Classical spins with compass terms on the square lattice, with J₁, K₁ and J₂

The infinite square lattice consists of the integer points (x, y), with metric R² = x² + y². Each site has a classical unit vector S in three dimensions, and each pair of class 1 has the energy J₁ S·S′ + K₁(n·S)(n·S′) and each pair of class 2 has the energy J₂ S·S′. For the separation (x, y) from S to S′, n is the shortest integer vector along (x, y, 0).

class | R² | example | pairs per site
1 | 1 | (0,0) to (1,0) | 2
2 | 2 | (0,0) to (1,1) | 2

Bound the ground-state energy per site, E₀, for (J₁, K₁, J₂) = (−2, 6, −1), (5, 3, −2), (5, −4, 3) and (−4, −5, 2).

Lower bounds given as decimals are rounded down. Gaps come from the printed bounds.

The Luttinger–Tisza method relaxes |S| = 1 on every site to ⟨|S|²⟩ = 1 on average. The energy is then a quadratic form in Fourier modes, so E₀ ≥ min λ(k), where λ is the lowest eigenvalue of Λ = ½ Σ M e^(ik·r), summed over the separations r, with M the matrix of a bond S·MS′. Here k·r = ux + vy. The nonzero upper entries are
Λ(x,x) = J₁(cos u + cos v) + K₁ cos u + 2J₂ cos u cos v
Λ(y,y) = J₁(cos u + cos v) + K₁ cos v + 2J₂ cos u cos v
Λ(z,z) = J₁(cos u + cos v) + 2J₂ cos u cos v

Symmetric points of the zone, with some exact eigenvalues, are:
k₁ = (0°, 0°): 2J₁ + 2J₂, 2J₁ + K₁ + 2J₂ (×2)
k₂ = (180°, 0°): −K₁ − 2J₂, −2J₂, K₁ − 2J₂
k₃ = (180°, 180°): 2J₂ − 2J₁ − K₁ (×2), 2J₂ − 2J₁

For (−2, 6, −1), the largest singular value of M is 4 in class 1 and 1 in class 2, so term by term E₀ ≥ −2·4 − 2·1 = −10.
In floating point, λ = −6, −4, −4 at the symmetric points. The least found is −6, at k₁. A grid of N steps along each reciprocal period misses at most B(2π/N)²/8, where B sums bounds on Λ's second derivatives in those phases. With B = 12, the grids N = 8, 64, 8192 (refined only where needed, in interval arithmetic) each have the least λ = −6, and so prove E₀ ≥ −6.93, −6.015, −6.0001.
Parallel spins along (0,0,1) have energies per site, coupling by coupling, of (−4, 0, −2) and E = −6. So −6.0001 ≤ E₀ ≤ −6. Relative to the size of the upper bound, the gaps were 67% (terms) and 0.0017% (Luttinger–Tisza, all from the grid and rounding).

For (5, 3, −2), the largest singular value of M is 8 in class 1 and 2 in class 2, so term by term E₀ ≥ −2·8 − 2·2 = −20.
Here λ = 6, 1, −17 at the symmetric points. The least found is −17, at k₃. With B = 24, the grids N = 8, 64, 8192 each have the least λ = −17, and so prove E₀ ≥ −18.9, −17.029, −17.0001.
Collinear spins with periods (1,1), (1,−1), pointing along [1,0,0] at (0,0); [−1,0,0] at (1,0), have energies (−10, −3, −4) and E = −17. So −17.0001 ≤ E₀ ≤ −17. The gaps were 18% (terms) and 0.00059% (Luttinger–Tisza, all from the grid and rounding).

For (5, −4, 3), the largest singular value of M is 5 in class 1 and 3 in class 2, so term by term E₀ ≥ −2·5 − 2·3 = −16.
Here λ = 12, −10, −4 at the symmetric points. The least found is −10, at k₂. With B = 22, the grids N = 8, 64, 8192 each have the least λ = −10, and so prove E₀ ≥ −11.7, −10.027, −10.0001.
Collinear spins with periods (1,0), (0,2), pointing along [−1,0,0] at (0,0); [1,0,0] at (0,1), have energies (0, −4, −6) and E = −10. So −10.0001 ≤ E₀ ≤ −10. The gaps were 60% (terms) and 0.0010% (Luttinger–Tisza, all from the grid and rounding).

For (−4, −5, 2), the largest singular value of M is 9 in class 1 and 2 in class 2, so term by term E₀ ≥ −2·9 − 2·2 = −22.
Here λ = −9, −9, 12 at the symmetric points. The least found is −9, at k₁ and k₂. With B = 26, the grids N = 8, 64, 8192 each have the least λ = −9, and so prove E₀ ≥ −11.1, −9.032, −9.0001, in 2 s.
Parallel spins along (0,1,0) have energies (−8, −5, 4) and E = −9. So −9.0001 ≤ E₀ ≤ −9. The gaps were 144% (terms) and 0.0011% (Luttinger–Tisza, all from the grid and rounding).